A one-dimensional cluster A₅B with contact forces

The real line holds five bosons A of mass 3 and one particle B of mass 4. H = Σpᵢ²/2mᵢ + Σgᵢⱼδ(xᵢ − xⱼ) over 15 pairs (ħ = 1), where g(AA) = −2 and g(AB) = −3. Is A₅B stable, and where is the bottom E of its spectrum?

Decimal bounds, including those on the margin of stability, are rounded outwards (lower ones down, upper ones up). Percentages come from the printed bounds.

A pair of reduced mass μ has the cusp exp(−κ|x|), with κ = −μg: κ(AA) = 2 × 3/2 = 3 and κ(AB) = 3 × 12/7 = 36/7. So A₂ is bound at −½ × 3 × 2 = −3 and AB is bound at −½ × 36/7 × 3 = −54/7.

Hall–Post: the internal kinetic energy is the sum of the pairs' relative ones with weights (mᵢ + mⱼ)/19, and each weight divides that pair's energy. That gives E ≥ −10 × 3/(6/19) − 5 × (54/7)/(7/19) = −9785/49 ≥ −199.6939.

Barta: E is at least the least Hψ/ψ of any positive ψ. The product ψ of the 15 cusps cancels every δ, and decays in each gap at the rate a = Σκ of the pairs spanning it. With vᵢ = −∂ᵢ ln ψ/mᵢ, the three orderings up to reflection have
ordering | a | v | Hψ/ψ = −Σ½mv² | probability
AAAAAB | 120/7, 198/7, 234/7, 228/7, 180/7 | −40/7, −26/7, −12/7, 2/7, 16/7, 45/7 | −2400/49 − 1014/49 − 216/49 − 6/49 − 384/49 − 4050/49 = −8070/49 | 22/93
AAAABA | 120/7, 198/7, 234/7, 228/7, 120/7 | −40/7, −26/7, −12/7, 2/7, 27/7, 40/7 | −2400/49 − 1014/49 − 216/49 − 6/49 − 1458/49 − 2400/49 = −7494/49 | 11/31
AAABAA | 120/7, 198/7, 234/7, 198/7, 120/7 | −40/7, −26/7, −12/7, 9/7, 26/7, 40/7 | −2400/49 − 1014/49 − 216/49 − 162/49 − 1014/49 − 2400/49 = −7206/49 | 38/93
The least value, in AAAAAB, proves E ≥ −8070/49 ≥ −164.6939. The probabilities go as 1/Πa, and averaging gives E ≤ −33270/217 ≤ −153.3179.

The v need not be a gradient. Squaring ∂ᵢ + mᵢvᵢ proves E ≥ −max Σ½mv² whenever the separation speeds of two neighbours, before and after their exchange, add up to at least −2g: 4 for AA and 6 for AB. The optimum rounds to this, with v reversed and negated in mirror images.
ordering | v | Σ½mv²
AAAAAB | −5.62, −3.62, −1.62, 0.38, 2.38, 6.08 | 153.6158
AAAABA | −5.7, −3.7, −1.7, 0.3, 3.65, 5.95 | 153.48875
AAABAA | −5.78, −3.78, −1.78, 1.22, 3.87, 5.87 | 153.4253
In AAABAA, for instance, AA has 2 × 2 = 4, AB has 3 + 3 = 6 with AABAAA and BA has 2.65 + 3.35 = 6 with AAAABA. Hence E ≥ −153.6158.

For an upper bound, let the rate in a gap depend freely on the two groups that it separates: a = 17.3 for A–A₄B, 24.7 for B–A₅, 28.5 for A₂–A₃B, 32.2 for AB–A₄ and 33.5 for A₃–A₂B.
ordering | probability | v | Σ½mv² | contacts Σga
AAAAAB | 0.2475 | −173/30, −56/15, −5/3, 13/30, 2.5, 6.175 | 160.9 | −34.6 − 57 − 67 − 64.4 − 74.1 = −297.1
AAAABA | 0.3533 | −173/30, −56/15, −5/3, 13/30, 3.725, 173/30 | 152.9 | −34.6 − 57 − 67 − 96.6 − 51.9 = −307.1
AAABAA | 0.3992 | −173/30, −56/15, −5/3, 1.25, 56/15, 173/30 | 148.9 | −34.6 − 57 − 100.5 − 85.5 − 34.6 = −312.2
The unrounded entries give E ≤ −153.4082, and sums of 3, 8 and 24 such functions, which lack in–out correlation between identical particles, give −153.4140, −153.4188 and −153.4213 (0.43 s).

Against E ≤ −153.4213, relative gaps are 30% for Hall–Post, 7.3% for Barta and 0.049% for the unrounded v, whose bound is −153.4967 (9 ms). Uncertified, the optimum's multipliers (and the trial state) give probability 0.390 (0.398) to AAABAA, 0.352 (0.353) to AAAABA and 0.258 (0.249) to AAAAAB, while ⟨δ⟩ is 8.05 (8.08) for AA and 9.73 (9.68) for AB.

The same bound on the fragments gives thresholds of at least −93.8188 for A + A₄B, −60 for B + A₅, at least −54.6283 for A₂ + A₃B, −264/7 for AB + A₄ and at least −35.9261 for A₃ + A₂B. So A₅B is stable, by at least 59.6025, or about 39% of |E|.